Diffusion coefficient of a generalized exclusion process with up to 2 particles a site

Each site of an infinite chain holds 0 to 2 particles. Strings of adjacent sites change at these rates:
10 ⇌ 01: 3 both ways
11 ⇌ 02: 2 forward, 1 back
20 ⇌ 11: 1 forward, 2 back
21 ⇌ 12: 1 both ways
In equilibrium the sites are independent, and 0, 1, 2 have probabilities 9/14, 3/14, 1/7. Particles are conserved, so there is no gap: if nothing else is conserved, hydrodynamics predicts that a wave of small wave number k relaxes at the rate Dk². Bound the Green–Kubo coefficient D.

Bounds are rounded outwards (lower ones down, upper ones up). Percentages come from the printed bounds, and the one after “at least” is rounded down.

The density is 1/2, and the particle number's variance per site is χ = 15/28. By the Varadhan–Spohn formula, Dχ is the infimum of ΣPc(d + δG)². The sum is over the forward moves, of probability P, rate c and particle displacement d, and δG is the change in any weighted count G of local patterns. G = 0 gives Dχ ≤ (27/196)(3) + (9/196)(2) + (9/98) + (3/98) = 123/196, so D ≤ 41/35.

Upper bounds. Let N count a pattern, with * for any site. Scaling one count optimally removes b²/A, where b = ΣPc·d·δG and A = ΣPc·δG². For G = N(12) − N(21), the flux Pc, in units of 1/19208, splits by (d, δG) as (1, −1): 1080, (1, 0): 8031, (1, 1): 2538, (1, 2): 405. The distinct gains from a pattern of up to 3 sites that contains no 0, alone or less its mirror image:
G | b | A | D ≤
N(12) | 81/1372 | 1161/9604 | 1.118
N(112) | 243/19208 | 0.05304 | 1.166
N(122) | 81/9604 | 0.01934 | 1.165
N(12) − N(21) | 81/686 | 2619/9604 | 1.076
N(112) − N(211) | 243/9604 | 0.09385 | 1.159
N(122) − N(221) | 81/4802 | 0.03609 | 1.157
Together, N(12) − N(21), N(1*2) − N(2*1) and N(112) − N(211) have A = [[2619/9604,−783/9604,0.058435], [−783/9604,864/2401,243/2744], [0.058435,243/2744,0.093850]] and b = (81/686, 0, 243/9604). The weights −A⁻¹b = (−0.536, −0.179, 0.233) remove b·A⁻¹b, and give D ≤ 1.065.

Lower bounds. Take other reversible rates a, of either sign, on the same moves, such that forward minus backward rates in a window equal h(window less its last site) − h(window less its first). Then ΣPa·δG = 0 for every G, and Cauchy–Schwarz gives Dχ ≥ (ΣPad)²/Σ(Pa²/c).
With each rule padded to 2 sites, take a = 3 for 10→01, 4 for 11→02, 2 for 20→11, −1 for 21→12. Then h = 3[1] + 2[2], where brackets test a pattern. So Dχ ≥ (3/4)²/(33/28), and D ≥ 49/55.
With each rule padded to 4 sites, take a = 10 for 0100→0010, 12 for 0101→0011, 8 for 0102→0012, 12 for 1100→1010, 14 for 1101→1011, 10 for 1102→1012, 8 for 2100→2010, 10 for 2101→2011, 6 for 2102→2012, 10 for 0110→0020, 14 for 0111→0021, 14 for 0112→0022, 6 for 1110→1020, 10 for 1111→1021, 10 for 1112→1022, 6 for 2110→2020, 10 for 2111→2021, 10 for 2112→2022, 5 for 0200→0110, 3 for 0201→0111, 3 for 0202→0112, 7 for 1200→1110, 5 for 1201→1111, 5 for 1202→1112, 7 for 2200→2110, 5 for 2201→2111, 5 for 2202→2112, −1 for 0210→0120, 3 for 0211→0121, −1 for 0212→0122, 3 for 1210→1120, 7 for 1211→1121, 3 for 1212→1122, −1 for 2210→2120, 3 for 2211→2121, −1 for 2212→2122. Then h = 10[*1*] + 2[*11] − 2[*12] + 5[*2*] + 2[*21] + 2[*22] − 2[1*1] + 2[1*2] + 2[11*] − 8[111] − 8[112] + 2[12*] + 4[121] − 4[122] + 2[2*1] + 2[2*2] − 2[21*] − 8[211] + 2[22*] − 4[221] − 4[222]. So Dχ ≥ (33/14)²/(24243/2401), and D ≥ 1.027.

Optimizing over all patterns, or all such rates, within a window:
sites | independent choices of a | D ≥ | D ≤ | seconds
2 | 2 | 0.8909 | 1.076 | <0.01
3 | 2 | 0.8909 | 1.064 | 0.01
4 | 8 | 1.028 | 1.0614 | 0.2
5 | 16 | 1.033 | 1.0608 | 0.9
6 | 54 | 1.0530 | – | 0.5

So 1.0530 ≤ D ≤ 1.0608, a width of 0.74% of the upper bound. The uncorrelated estimate G = 0 is too high by at least 10%. With the same rates at other densities (a on 5 sites, G on 4):
density | bound from G = 0 | D ≥ | D ≤
31/758 | 2.426 | 2.416 | 2.418
13/92 | 1.813 | 1.763 | 1.774
5/4 | 0.8182 | 0.6922 | 0.7052
39/22 | 0.7675 | 0.7215 | 0.7233